The order of the low levels of LiHeH⁴⁺ (isosceles triangle with apex angle 75°, R = 1.25 bohr)

Two electrons move in the continuum around fixed nuclei: Li and H are each a distance R from He, at an angle of 75°, where R = 1.25. In atomic units Ĥ = h₁ + h₂ + 1/r₁₂, with h = −∇²/2 − 3/r_Li − 2/r_He − 1/r_H. Energies omit the nuclear repulsion, 2/1.25 + 6/1.25 + 3/1.522 ≈ 8.371. The point group is Cs, with Li at (0.61, 0, 0), He at (−0.57, −0.42, 0) and H at (−0.67, 0.83, 0). Levels are numbered 1¹A′, 2¹A′, … in each sector. How much of their order can be proved?

Bounds are rounded outwards (lower ones down, upper ones up). Gaps come from the printed numbers.

The states of h below −1.47 are counted by the eigenvalues above 1 of its Birman–Schwinger kernel. Expanding that in 1518 Sturmians, with a bound on the rest, shows that eigenvalue number 14 is at most 0.952, so there are only 13: 9×a′ + 4×a″. Gaussian orbitals |i⟩ approximate those, and 6×a′ + 3×a″ more allow for correlation. Bounds on their residuals prove h ≥ Σ eᵢ|i⟩⟨i| − 1.47(1 − P), where P projects on all 22. These are the main ones used below, with their radius about the centre of charge, their mean inverse distance from each kind of centre (which shows where they sit) and their e:

orbital | √⟨r²⟩ | ⟨1/r_Li⟩ | ⟨1/r_He⟩ | ⟨1/r_H⟩ | e
1a′ | 0.776 | 2.82 | 0.95 | 0.70 | −6.871
2a′ | 0.983 | 1.15 | 2.03 | 0.86 | −4.842
3a′ | 1.29 | 0.82 | 0.89 | 1.25 | −3.423
1a″ | 1.36 | 0.89 | 0.79 | 0.66 | −3.045
4a′ | 1.9 | 0.83 | 0.61 | 0.51 | −2.548
6a′ | 1.9 | 0.73 | 0.68 | 0.78 | −2.185

Without repulsion a configuration has its bare energy, the sum of its e. A state with an electron outside P is only known to lie above −6.871 − 1.47 = −8.341, a ceiling on every bound from these orbitals. Bazley's projection restores part of the repulsion: by Cauchy–Schwarz, 1/r₁₂ is at least the operator that is (Q r₁₂ Q)⁻¹ on a set Q of configurations and 0 elsewhere, so that replacement lowers every level. Here Q holds all 484 products, and the true Ĥ in the same space gives upper bounds (15 s). Each gap is relative to the level's distance below the one-electron ion at −6.869.

level | leading configuration (uncertified) | its bare energy | lower | upper | gap
1¹A′ | (1a′)² 93% | −6.871 − 6.871 = −13.742 | −12.283 | −12.167 | 2.2%
1³A′ | 1a′ 2a′ over 99% | −6.871 − 4.842 = −11.713 | −10.939 | −10.923 | 0.39%
2¹A′ | 1a′ 2a′ 92% | −6.871 − 4.842 = −11.713 | −10.626 | −10.522 | 2.8%
2³A′ | 1a′ 3a′ 98% | −6.871 − 3.423 = −10.294 | −9.579 | −9.563 | 0.59%
3¹A′ | 1a′ 3a′ 96% | −6.871 − 3.423 = −10.294 | −9.505 | −9.473 | 1.2%
1³A″ | 1a′ 1a″ 97% | −6.871 − 3.045 = −9.916 | −9.178 | −9.160 | 0.79%
1¹A″ | 1a′ 1a″ 94% | −6.871 − 3.045 = −9.916 | −9.096 | −9.059 | 1.7%
3³A′ | 1a′ 4a′ 97% | −6.871 − 2.548 = −9.419 | −8.799 | −8.772 | 1.4%
4¹A′ | 1a′ 4a′ 86% | −6.871 − 2.548 = −9.419 | −8.742 | −8.686 | 3.1%
5¹A′ | (2a′)² 75% | −4.842 − 4.842 = −9.684 | −8.605 | −8.522 | 5.0%
4³A′ | 1a′ 6a′ 83% | −6.871 − 2.185 = −9.056 | −8.510 | −8.473 | 2.3%

The same calculation puts every other level at −8.465 or above, so exactly 6·1 + 5·3 = 21 states lie lower, counting each level's spin and spatial degeneracy. The proved order is 1¹A′ < 1³A′ < 2¹A′ < 2³A′ < 3¹A′ < 1³A″ < 1¹A″ < 3³A′ < 4¹A′ < 5¹A′ < 4³A′. Repulsion puts 4¹A′ below 5¹A′, although 1a′ 4a′ starts 0.265 above (2a′)².

Separate Temple–Lehmann bounds with correlated Gaussians narrow 1¹A′ to [−12.1761403, −12.1760565], 1³A′ to [−10.924688, −10.924535] and 1³A″ to [−9.164377, −9.163622].

Where one configuration makes up at least half of both a triplet and a singlet of the same symmetry, the best of these enclosures test Hund's rule. The means are those of the pure configuration in each spin:

configuration | levels | ⟨r₁₂⟩ | ⟨1/r₁₂⟩ | singlet − triplet | lower level
1a′ 2a′ | 1³A′, 2¹A′ | 1.40, 1.16 | 0.803, 1.20 | [0.298535, 0.402688] | triplet
1a′ 3a′ | 2³A′, 3¹A′ | 1.53, 1.41 | 0.757, 0.893 | [0.058, 0.106] | triplet
1a′ 1a″ | 1³A″, 1¹A″ | 1.49, 1.36 | 0.791, 0.948 | [0.067622, 0.105377] | triplet
1a′ 4a′ | 3³A′, 4¹A′ | 1.76, 1.71 | 0.673, 0.809 | [0.030, 0.113] | triplet